How densely can fermions fill a Landau level with some angular momenta forbidden?

Two species of fermions, in equal numbers, occupy one Landau level of the infinite plane, with magnetic length 1, and m is a pair's relative angular momentum. We bound the greatest filling ν, in particles per flux quantum, at which (a) no like pair has m = 1 or 3, and no unlike pair m = 3; (b) no like pair has m = 1 or 5, and no unlike pair m = 1 or 3; (c) no like pair has m = 1, 3 or 5, and no unlike pair m = 1, 2 or 3.

Ceilings on ν are rounded up, and ratios come from the printed numbers.

A particle has on average aₘ ≥ 0 partners of relative angular momentum m in its own species, and bₘ ≥ 0 in the other. The guiding centres Rⱼ have three nonnegative structure factors s = ⟨|Σⱼσⱼ exp(ik·Rⱼ)|²⟩/N, averaged over angles. In s₊, σ = 1 and the mean density's peak is removed; in s₋, σ = ±1 by species; and in sₓ, σ flips the species. With [f] = ∫s f exp(−x/2) dx, x = k² and Laguerre's Lₘ(x),

aₘ = ν − 2(−1)ᵐ + ([Lₘ]₊ + [Lₘ]₋)/2, bₘ = ν + ([Lₘ]₊ − [Lₘ]₋)/2, [Lₘ]ₓ = (−1)ᵐ(2 − bₘ).

The last relation holds because swapping a pair's labels is, by the statistics, swapping its positions. Likewise aₘ = 0 for even m. A nonnegative function has a nonnegative moment, and adding amplitudes until only ν is left caps ν. Interval arithmetic proves each inequality for all x ≥ 0.

(a) a₁ = a₃ = b₃ = 0. Halperin's state, with powers 5 (like) and 4 (unlike), reaches ν = 2/9.
W₊ = 0.46L₀ + 0.245L₁ + 0.165L₂ + 0.08L₃ + 0.04L₄ = 0.99 − 0.975x + 0.645x²/2 − 0.24x³/6 + 0.04x⁴/24 ≥ 0
W₋ = W₊ ≥ 0

x | 0.5 | 1 | 2.1 | 2.5 | 4 | 7 | 9.5 | 10.2
W₊ | 0.578 | 0.299 | 0.027 | 0.008 | 0.117 | 0.249 | 0.113 | 0.190

So 0 ≤ [W₊]₊ + [W₋]₋ = 1.36 − 1.98ν, and ν ≤ 0.6869.

(b) a₁ = a₅ = b₁ = b₃ = 0. Halperin's state, with powers 7 (like) and 4 (unlike), reaches ν = 2/11.
W₊ = 0.3945L₀ + 0.247L₁ + 0.1645L₂ + 0.0895L₃ + 0.058L₄ + 0.03L₅ + 0.0175L₆ − 0.0005L₇ = 1.0005 − 1.328x + 1.333x²/2 − 0.954x³/6 + 0.453x⁴/24 − 0.1245x⁵/120 + 0.014x⁶/720 + 0.0005x⁷/5040 ≥ 0
W₋ = 0.0555L₀ − 0.066L₁ + 0.0405L₂ − 0.0895L₃ + 0.022L₄ + 0.044L₅ + 0.0165L₆ − 0.0005L₇ = 0.0225 − 0.15x + 0.581x²/2 − 0.751x³/6 + 0.472x⁴/24 − 0.1325x⁵/120 + 0.013x⁶/720 + 0.0005x⁷/5040 ≥ 0
Y = 0.339L₀ + 0.2L₁ + 0.124L₂ + 0.069L₃ + 0.036L₄ + 0.014L₅ + 0.005L₆ = 0.787 − 0.899x + 0.762x²/2 − 0.453x³/6 + 0.181x⁴/24 − 0.044x⁵/120 + 0.005x⁶/720 ≥ 0

x | 0.3 | 0.5 | 1 | 2.4 | 2.6 | 4.7 | 5.7 | 8
W₊ | 0.658 | 0.484 | 0.198 | 0.002 | 0.004 | 0.020 | 0.008 | 0.245
W₋ | 0.0004 | 0.006 | 0.056 | 0.174 | 0.170 | 0.003 | 0.181 | 2.644
Y | 0.550 | 0.424 | 0.201 | 0.003 | 0.001 | 0.053 | 0.052 | 0.019

So 0 ≤ [W₊]₊ + [W₋]₋ + [Y]ₓ + 0.004b₆ + 0.001a₇ = 1.472 − 2.001ν, and ν ≤ 0.7357.

(c) a₁ = a₃ = a₅ = b₁ = b₂ = b₃ = 0. Halperin's state, with powers 7 (like) and 4 (unlike), reaches ν = 2/11.
W₊ = 0.363L₀ + 0.226L₁ + 0.168L₂ + 0.1095L₃ + 0.0745L₄ + 0.039L₅ + 0.0195L₆ = 0.9995 − 1.5005x + 1.626x²/2 − (19/16)x³/6 + 0.562x⁴/24 − 0.156x⁵/120 + 0.0195x⁶/720 ≥ 0
W₋ = W₊ ≥ 0

x | 0.5 | 1 | 1.9 | 2.1 | 4 | 6.6 | 6.8 | 10
W₊ | 0.429 | 0.136 | 0.0002 | 0.006 | 0.113 | 0.001 | 0.002 | 0.628

So 0 ≤ [W₊]₊ + [W₋]₋ = 1.002 − 1.999ν, and ν ≤ 0.5013.

Optimized ceilings on ν follow, first from the pair constraints up to a given m, and last with one group of them left out.

Constraints | (a) | (b) | (c) | Time
m ≤ 3 | 1.0001 | – | – | 0.06 s
m ≤ 5 | 0.6667 | 0.8095 | 0.6603 | 0.1 s
m ≤ 7 | 0.6667 | 0.7257 | 0.5001 | 0.2 s
m ≤ 11 | 0.6444 | 0.7123 | 0.4877 | 0.3 s
m ≤ 15 | 0.6343 | 0.7058 | 0.4782 | 0.4 s
m ≤ 19 | 0.6334 | 0.7039 | 0.4753 | 1.1 s
m ≤ 18 without aₘ ≥ 0 | 0.6403 | 0.7063 | 0.4855 | –
m ≤ 19 without bₘ ≥ 0 | 0.6334 | 0.7200 | 0.4753 | –
m ≤ 19 without sₓ ≥ 0 | 0.6334 | 0.8130 | 0.4753 | –

So the greatest filling lies (a) between 2/9 and 0.6334, a ratio of 2.85; (b) between 2/11 and 0.7039, a ratio of 3.87; (c) between 2/11 and 0.4753, a ratio of 2.61. With pair constraints alone, the relaxations' optima begin with these uncertified amplitudes, where 0 means under 0.0005:

m | 0 | 1 | 2 | 3 | 4 | 5 | 6 | 7 | 8 | 9
(a) aₘ | 0 | 0 | 0 | 0 | 0 | 5.09 | 0 | 0.93 | 0 | 0
(a) bₘ | 0 | 1.49 | 1.48 | 0 | 0.10 | 0.46 | 0.31 | 0.69 | 0.21 | 1.06
(b) aₘ | 0 | 0 | 0 | 3.38 | 0 | 0 | 0 | 0.74 | 0 | 4.47
(b) bₘ | 1.07 | 0 | 0.45 | 0 | 0.93 | 1.91 | 0.04 | 1.92 | 1.97 | 0
(c) aₘ | 0 | 0 | 0 | 0 | 0 | 0 | 0 | 5.51 | 0 | 0.51
(c) bₘ | 1.11 | 0 | 0 | 0 | 0 | 1.29 | 1.05 | 0.89 | 0.92 | 0.63